A particle in a wavy disc with the harmonics 4 and 6

A hard wall follows (ρ cos t, ρ sin t), with ρ = 1 − 0.1 cos 4t + 0.05 cos 6t. Bound the lowest eigenvalue λ of the continuum −∇² inside.

Bounds, including those on the sums u and v, are rounded outwards (lower ones down, upper ones up). Percentages come from the printed bounds.

The area is 1.00625π, so Faber–Krahn gives λ ≥ 5.747. In polar coordinates, these two sums solve −∇²ψ = k²ψ exactly, for k = 2.4 and 2.54:

u = J₀(2.4r) + 0.01 J₂(2.4r) cos 2θ − 1.9 J₄(2.4r) cos 4θ + 17 J₆(2.4r) cos 6θ − 110 J₈(2.4r) cos 8θ
v = J₀(2.54r) + 0.12 J₂(2.54r) cos 2θ − 1.6 J₄(2.54r) cos 4θ + 10 J₆(2.54r) cos 6θ − 60 J₈(2.54r) cos 8θ

Along the part of the wall that symmetry doesn't repeat, with each term rounded to four decimals and left out if that gives zero:

t | r | u on the wall | v on the wall
0° | 0.950 | 0.0664 + 0.0041 − 0.1025 + 0.0429 − 0.0067 = 0.0042 | −0.0042 + 0.0520 − 0.1048 + 0.0347 − 0.0057 = −0.0280
7.5° | 0.949 | 0.0680 + 0.0040 − 0.0884 + 0.0301 − 0.0033 = 0.0104 | −0.0026 + 0.0501 − 0.0904 + 0.0244 − 0.0028 = −0.0213
15° | 0.950 | 0.0664 + 0.0036 − 0.0512 + 0.0034 = 0.0222 | −0.0042 + 0.0450 − 0.0524 + 0.0028 = −0.0088
22.5° | 0.965 | 0.0474 + 0.0029 − 0.0331 + 0.0076 = 0.0248 | −0.0233 + 0.0372 − 0.0267 + 0.0064 = −0.0064
30° | 1.000 | 0.0025 + 0.0022 + 0.0611 − 0.0572 + 0.0050 = 0.0136 | −0.0681 + 0.0271 + 0.0622 − 0.0461 + 0.0042 = −0.0207
37.5° | 1.051 | −0.0597 + 0.0012 + 0.1252 − 0.0534 − 0.0073 = 0.0060 | −0.1291 + 0.0145 + 0.1270 − 0.0429 − 0.0061 = −0.0366
45° | 1.100 | −0.1154 + 0.1678 − 0.0207 = 0.0317 | −0.1826 + 0.1695 − 0.0173 = −0.0304
52.5° | 1.122 | −0.1392 − 0.0012 + 0.1549 + 0.0764 − 0.0120 = 0.0789 | −0.2050 − 0.0149 + 0.1562 + 0.0612 − 0.0101 = −0.0126
60° | 1.100 | −0.1154 − 0.0023 + 0.0839 + 0.0970 + 0.0103 = 0.0735 | −0.1826 − 0.0286 + 0.0848 + 0.0777 + 0.0087 = −0.0400
67.5° | 1.035 | −0.0408 − 0.0031 + 0.0491 + 0.0130 = 0.0182 | −0.1107 − 0.0392 + 0.0395 + 0.0110 = −0.0994
75° | 0.950 | 0.0664 − 0.0036 − 0.0512 + 0.0034 = 0.0150 | −0.0042 − 0.0450 − 0.0524 + 0.0028 = −0.0988
82.5° | 0.878 | 0.1625 − 0.0036 − 0.0674 − 0.0195 − 0.0018 = 0.0702 | 0.0936 − 0.0465 − 0.0692 − 0.0158 − 0.0015 = −0.0394
90° | 0.850 | 0.2009 − 0.0036 − 0.0693 − 0.0229 − 0.0028 = 0.1023 | 0.1333 − 0.0464 − 0.0714 − 0.0186 − 0.0024 = −0.0055

A fine grid with a bound on the second derivative proves u ≥ 0.0041 and v ≤ −0.0052 on the whole wall. As v(0) = 1, a nodal domain of v lies inside, so λ ≤ 2.54² = 6.4516. If u were negative somewhere inside, that nodal domain would have the level 2.4², and so by Faber–Krahn an area of at least 1.004π. For r ≤ 0.1, |Jₘ(x)| ≤ (x/2)ᵐ/m! gives u ≥ J₀(0.24) − 0.001 > 0. The remaining area 0.99625π is too small. So u is positive, and by Barta λ ≥ 2.4² = 5.76. Linear programs for the coefficients, which must leave a margin for the gaps in the grid, give:

highest order | lower | upper | gap/upper | time
0 | 4.59 | 8.01 | 43% | 0.2 s
2 | 4.77 | 7.21 | 34% | 0.3 s
4 | 5.41 | 6.66 | 19% | 0.3 s
8 | 5.80 | 6.38 | 9.1% | 0.3 s
14 | 5.99 | 6.20 | 3.4% | 0.6 s
22 | 6.049 | 6.137 | 1.4% | 0.8 s
34 | 6.070 | 6.116 | 0.75% | 1.3 s

The best lower bound, 6.070, beats Faber–Krahn by 5.6%.